Spectral gap of a quantum graph with eight vertices and twelve wires

The wires are AB, BE, CE, DG, EF of length 1; AC, BD, FG, GH of length 2; AF, CD, DF of length 3. The Hamiltonian is −d²/dx², with ψ continuous and outgoing slopes that add up to zero at each vertex, so λ₁ = 0. Bound the gap λ₂. Does deleting a wire raise it or lower it?

Bounds are rounded outwards (lower ones down, upper ones up). Percentages and ratios come from the printed bounds.

Cutting GH disconnects the graph, so rearrangement compares it only with an interval of the same length 22 (Nicaise): λ₂ ≥ π²/484 ≥ 0.0203.

From above, take ψ linear on each wire, with A = −4, B = −3, C = −4, D = 2, E = −3, F = 0, G = 6, H = 12.

wire | ℓ | ∫ψ′² | ∫ψ | ∫ψ²
AB | 1 | 1 | −7/2 | 37/3
AC | 2 | 0 | −8 | 32
AF | 3 | 16/3 | −6 | 16
BD | 2 | 25/2 | −1 | 14/3
BE | 1 | 0 | −3 | 9
CD | 3 | 12 | −3 | 12
CE | 1 | 1 | −7/2 | 37/3
DF | 3 | 4/3 | 3 | 4
DG | 1 | 16 | 4 | 52/3
EF | 1 | 9 | −3/2 | 3
FG | 2 | 18 | 6 | 24
GH | 2 | 18 | 18 | 168
all | 22 | 565/6 | 3/2 | 944/3

With its mean removed, λ₂ ≤ (565/6)/(944/3 − (3/2)²/22) = 4972/16609 ≤ 0.2994.

On all such functions, ∫ψ′² − 0.27∫ψ² has the diagonal (1.293, 2.14, 1.293, 1.357, 2.73, 1.357, 1.55, 0.32) and the off-diagonals −1.045 for ℓ = 1, −0.59 for ℓ = 2 and −0.4683 for ℓ = 3. Of its pivots 1.29, 1.30, 0.849, 0.535, −5.49, 3.47, 1.32, 0.056, one is negative, so these functions' gap exceeds 0.27. The rest of a general ψ vanishes at the vertices, adds its energy without a cross term, and costs at least π²/9. By Cauchy–Schwarz, 1/λ₂ ≤ 1/0.27 + 9/π², so λ₂ ≥ 0.2166. Dividing the wires into equal elements, the same two arguments give:

length | nodes | lower | upper | width/upper | time
1 | 18 | 0.2701 | 0.2778 | 2.8% | 1 ms
1/2 | 40 | 0.2712 | 0.2732 | 0.73% | 3 ms
1/4 | 84 | 0.27148 | 0.27195 | 0.17% | 5 ms
1/8 | 172 | 0.27154 | 0.27167 | 0.048% | 20 ms

On a wire of length ℓ, a solution of energy k² is fixed by its end values, which allows an exact count. The number of levels below k² is Σ⌊kℓ/π⌋ plus the number of negative Gaussian pivots of the vertex matrix with diagonal Σ cot kℓ and off-diagonals −1/sin kℓ.

Here every kℓ is below π, so only the pivots count.

k | pivots, A to H | count
0.52111 | 2.33, 2.34, 1.33, 0.096, −188, 5.47, 2.30, 5.0×10⁻⁵ | 1
0.52112 | 2.33, 2.34, 1.33, 0.095, −188, 5.47, 2.30, −2.8×10⁻⁶ | 2

The count alone gives 0.271555 ≤ λ₂ ≤ 0.271567, and its lower bound is 13 times the first one.

Deleting a wire removes both a connection and some length. The same count is repeated for each wire that lies on a loop.

deleted | trial ψ at its vertices | new λ₂ ≥ | new λ₂ ≤ | change of midpoint
CD | −4, 2 | 0.24045 | 0.24046 | −11%
FG | 0, 6 | 0.19778 | 0.19779 | −27%
BD | −3, 2 | 0.21811 | 0.21812 | −20%
AF | −4, 0 | 0.26831 | 0.26832 | −1.2%
DG | 2, 6 | 0.14266 | 0.14267 | −47%
EF | −3, 0 | 0.21508 | 0.21509 | −21%
DF | 2, 0 | 0.26744 | 0.26745 | −1.5%
AB | −4, −3 | 0.25259 | 0.25260 | −7.0%
CE | −4, −3 | 0.26592 | 0.26593 | −2.1%
AC | −4, −4 | 0.29549 | 0.29550 | +8.8%
BE | −3, −3 | 0.27658 | 0.27659 | +1.9%

Among these, the largest rise is 8.8%, for AC, and the largest fall is 47%, for DG.